Bounds on the magnetization curve of the spin-1 Heisenberg antiferromagnet on the stacked dice lattice, J = (1, 1, 1/2)

Spins 1 sit on the infinite stacked dice lattice (identical layers directly above each other). Its 3D cell has three sites (A, B1, B2), and B1(1,0,0) is B1 shifted by (1,0,0) cells. Each cell's nine bonds form three symmetry classes:
class 1, J₁ = 1: A–B1, A–B1(1,0,0), A–B1(0,1,0), A–B2, A–B2(−1,0,0), A–B2(0,−1,0) (in a layer, making sheets)
class 2, J₂ = 1: B1–B1(0,0,1), B2–B2(0,0,1) (between layers, making chains)
class 3, J₃ = 1/2: A–A(0,0,1) (between layers, making chains)
H = Σ J Sᵢ·Sⱼ − h Σ Sᶻᵢ counts each bond once, with ħ = 1. Bound the ground-state energy per site e at every h ≥ 0, and the field h* at which all spins become polarized.

Decimal bounds and ranges are rounded outwards (lower ends down, upper ends up). Gaps and the trial energy's size come from the rounded bounds.

Let c₁, c₂, c₃ be the mean of ⟨S·S⟩ over each class, and m that of ⟨Sᶻ⟩, which by site letter is m = (1/3)m(A) + (2/3)m(B). Then e = 2c₁ + (2/3)c₂ + (1/6)c₃ − hm. A piece with total spin T has Tᶻ ≤ T, so any rising line under its levels, plotted against T, is an operator inequality in Tᶻ. Averaged over the piece's symmetry copies, it holds for these means in any state. S₁, S₂, … are a piece's spins as listed, and a sum of spins shares its letter with its quantum number.

The bond A–B1 has levels −2, −1, 1 at T = 0, 1, 2, so c₁ ≥ max[−2, m(A) + m(B) − 2, 2m(A) + 2m(B) − 3].
The bond B1–B1(0,0,1) likewise gives c₂ ≥ max[−2, 2m(B) − 2, 4m(B) − 3].
The bond A–A(0,0,1) likewise gives c₃ ≥ max[−2, 2m(A) − 2, 4m(A) − 3].
(a) On the six-arm star {A, B1, B2, B1(1,0,0), B1(0,1,0), B2(−1,0,0), B2(0,−1,0)}, K = S₂+…+S₇ and T = S₁+K give S₁·K = (1/2)T(T+1) − (1/2)K(K+1) − 1. Its lowest level for each T is −2, −3, −4, −5, −6, −7, −1, 6 at T = 0, 1, 2, 3, 4, 5, 6, 7, and Tᶻ averages to m(A) + 6m(B). So
  6c₁ ≥ max[−7, 6m(A) + 36m(B) − 37, 7m(A) + 42m(B) − 43].
(b) On the square {A, A(1,0,0), B2, B1(1,0,0)} (opposite corners first), K = S₁+S₂, L = S₃+S₄ and T = K+L give K·L = (1/2)T(T+1) − (1/2)L(L+1) − (1/2)K(K+1). Its lowest level for each T is −6, −5, −3, 0, 4 at T = 0, 1, 2, 3, 4, and Tᶻ averages to 2m(A) + 2m(B). So
  4c₁ ≥ max[−6, 2m(A) + 2m(B) − 6, 4m(A) + 4m(B) − 7, 6m(A) + 6m(B) − 9, 8m(A) + 8m(B) − 12].
(c) On the five-arm star {B1, A, A(−1,0,0), A(0,−1,0), B1(0,0,1), B1(0,0,−1)}, K = S₂+…+S₆ and T = S₁+K give S₁·K = (1/2)T(T+1) − (1/2)K(K+1) − 1. Its lowest level for each T is −2, −3, −4, −5, −6, −1, 5 at T = 0, 1, 2, 3, 4, 5, 6, and Tᶻ averages to 3m(A) + 3m(B). So
  3c₁ + 2c₂ ≥ max[−6, 15m(A) + 15m(B) − 26, 18m(A) + 18m(B) − 31].
(d) On the eight-arm star {A, B1, B2, A(0,0,1), A(0,0,−1), B1(1,0,0), B1(0,1,0), B2(−1,0,0), B2(0,−1,0)}, K = S₂+…+S₉ and T = S₁+K give S₁·K = (1/2)T(T+1) − (1/2)K(K+1) − 1. Its lowest level for each T is −2, −3, −4, −5, −6, −7, −8, −9, −1, 8 at T = 0, 1, 2, 3, 4, 5, 6, 7, 8, 9, and Tᶻ averages to 3m(A) + 6m(B). So
  6c₁ + 2c₃ ≥ max[−9, 24m(A) + 48m(B) − 65, 27m(A) + 54m(B) − 73].

Minimizing e under these, with c₁ ≤ 1, c₂ ≤ 1, c₃ ≤ 1, |m(A)| ≤ 1 and |m(B)| ≤ 1, gives a broken line:
h | optimal c₁, c₂, c₃ | optimal m(A), m(B) | e ≥
0 to 4 | −7/6, −5/4, −1 | 5/24, 3/8 | −10/3 − (23/72)h
4 to 9/2 | −7/6, −1, −1 | 1/12, 1/2 | −19/6 − (13/36)h
9/2 to 7 | −1, −1, −3/2 | 1/4, 1/2 | −35/12 − (5/12)h
7 to 107/11 | −3/4, 8/15, −53/30 | 7/60, 53/60 | −259/180 − (113/180)h
107/11 to 364/37 | −1/6, 31/45, −16/15 | 7/15, 83/90 | −7/135 − (104/135)h
364/37 to 397/37 | −5/44, 23/33, −1 | 1/2, 61/66 | 7/99 − (155/198)h
397/37 to 13 | 0, 5/7, −5/7 | 4/7, 13/14 | 5/14 − (17/21)h
above 13 | 1, 1, 1 | 1, 1 | 17/6 − h
As e is concave in h, and its slope is at least −1, only the corners need proof, each by a positive combination of the inequalities. For example:
  h = 0: e = (1/2)c₁ + (1/3)(3c₁ + 2c₂) + (1/6)(3c₁ + c₃) ≥ −7/12 − 2 − 3/4 = −10/3
  h = 107/11: e = (2/3)(c₂ − 4m(B)) + (1/6)(c₃ − 2m(A)) + (2/11)(c₁ − m(A) − 6m(B)) + (10/11)(2c₁ − 3m(A) − 3m(B)) ≥ −2 − 1/3 − 37/33 − 45/11 = −83/11
  h = 13: e = (8/5)(c₁ − 2m(A) − 2m(B)) + (2/3)(c₂ − 4m(B)) + (1/6)(c₃ − 4m(A)) + (1/15)(6c₁ − 7m(A) − 42m(B)) ≥ −24/5 − 2 − 1/2 − 43/15 = −61/6

Trial states give upper bounds. In the cone state the spins have azimuth 0° at A, 180° at B1, 180° at B2, advancing by 0°, 0° and 180° per cell along the axes, and one polar angle θ. So e ≤ −(17/6) sin²θ + (17/6) cos²θ − h cos θ, which is least at cos θ = (3/34)h, up to 1.
State 1 has all spins up: c₁ = 1, c₂ = 1, c₃ = 1 and m = 1, so e ≤ 17/6 − h.

The pieces are added one at a time below. Gaps are relative to 2.833, the size of the trial energy at h = 0. The last column is what the inequalities allow once e is at most the trial energy, before that is rounded.
h | e ≥ from bonds | with (a) | with (b) | with (c) | with (d) | e ≤ | gap | m over its saturated value
0 | −5.667 | −4.000 | −4.000 | −3.500 | −3.334 | −2.833 (cone) | 18% | ≤ 0.43
2 | −5.667 | −4.167 | −4.167 | −4.070 | −3.973 | −3.009 (cone) | 34% | ≤ 0.57
4 | −5.667 | −5.000 | −4.750 | −4.750 | −4.612 | −3.539 (cone) | 38% | 0.05 to 0.70
6 | −6.000 | −5.889 | −5.473 | −5.473 | −5.417 | −4.421 (cone) | 35% | 0.18 to 0.83
8 | −7.000 | −6.945 | −6.462 | −6.462 | −6.462 | −5.656 (cone) | 28% | 0.29 to 0.91
10 | −8.334 | −8.167 | −7.758 | −7.758 | −7.758 | −7.245 (cone) | 18% | 0.47 to 0.98
12 | −9.667 | −9.389 | −9.358 | −9.358 | −9.358 | −9.166 (state 1) | 6.8% | 0.71 to 1.00

Above h = 13 the lower bound equals the polarized state's energy, so h* ≤ 13. The cone is lower than that state up to h = 34/3. Small tilts εu, with u = 3, −2, −2 on A, B1, B2 and reversed with each step along the third axis, do better. As Σ(uᵢ − uⱼ)² is 150, 32 and 36 by class, they change a cell's energy by ε²/2 times hΣSᵢuᵢ² − ΣJSᵢSⱼ(uᵢ − uⱼ)² = 17h − 200, which is negative for h < 200/17. So 11.764 ≤ h* ≤ 13.000.